A ±J spin glass on the triangular lattice, repeating every 9 sites

The infinite triangular lattice consists of the integer points (x, y), with metric R² = x² + xy + y². Spins σ = ±1 have H = −Σ J σσ′, with bonds on the pairs at R² = 1. The couplings have periods (3,0) and (0,3). Counting x from 0 along each row, the rows y = 0 to 2 of a cell are abc, def, ghi. Two letters name a bond, which may cross into the next cell. Unless listed, J = 1.

Sample 1: J = −1 on af, bd, cf, df, gh, hi.
Sample 2: J = −1 on cg, df, di, ef, hi.
Sample 3: J = −1 on ab, af, ah, bc, ci, dg, ef, eg, eh, fh.
Sample 4: J = −1 on ac, cf, de, eg, fi.

Bound each sample's ground-state energy per cell, E₀, over all configurations of the infinite lattice.

Per cell, E = −S + 2W, where S is the sum of the strengths |J|, and W is that sum over the broken (positive) terms. A loop with a negative product of J is frustrated: it must break a bond. If such loops are weighted so that those through each term add to at most its strength, their total weight is at most W. Those tried here repeat no letter, and loops must close in the infinite lattice.

Sample 1 has S = 27. Its shortest candidates have 3 terms (abd, agh, bde, bhi, cef, dfi, egh, fhi), and the best weights give W ≥ 5. Breaking bd, ce, df, gh, hi in every cell would pay for these, but gives adif no break. Allowing up to 4, 5 terms (24, 48 candidates) gives 11/2, 6.
The certificate puts weight 1 on agh, abd, bhi, dfi, cehf, acbef. So E₀ ≥ −27 + 2·6 = −15.
Setting σ = +1 on the whole cell breaks af, bd, cf, df, gh, hi, so W = 6 and E₀ = −15. The shortest loops proved 83% of W. A ground state can break terms with spare strength only at zero density, and here these are cg, ci, de, dg, eg, gi.

Sample 2 has S = 27. Its shortest candidates have 3 terms (acg, adf, bhi, cef, cgi, dgi, efh, fhi), and the best weights give W ≥ 5.
The certificate puts weight 1 on adf, acg, bhi, dgi, efh. So E₀ ≥ −27 + 2·5 = −17.
Setting σ = +1 on the whole cell breaks cg, df, di, ef, hi, so W = 5 and E₀ = −17. Strength is spare on ab, ah, bc, bd, be, ce, cf, ci, de, eg, fi, gh.

Sample 3 has S = 27. Its shortest candidates have 3 terms (abd, acf, adf, agh, bce, cef, cgi, dgi, efh, fhi), and the best weights give W ≥ 6.
The certificate puts weight 1 on agh, abd, acf, bce, cgi, efh. So E₀ ≥ −27 + 2·6 = −15.
Setting σ = +1 only on b, d, e, and reversing all spins with each step of (3,0) or (0,3), breaks ac, ad, ag, ce, fh, gi, so W = 6 and E₀ = −15. Strength is spare on bh, bi, de, df, dg, di, eg, fi, hi.

Sample 4 has S = 27. Its shortest candidates have 3 terms (acg, bde, cef, dfi, egh, fhi), and the best weights give W ≥ 5.
The certificate puts weight 1 on acg, bde, cef, egh, fhi. So E₀ ≥ −27 + 2·5 = −17.
Setting σ = +1 on the whole cell breaks ac, cf, de, eg, fi, so W = 5 and E₀ = −17. Strength is spare on ab, ad, af, ah, bc, bh, bi, ci, df, dg, di, gi.

All this took 0.1 s.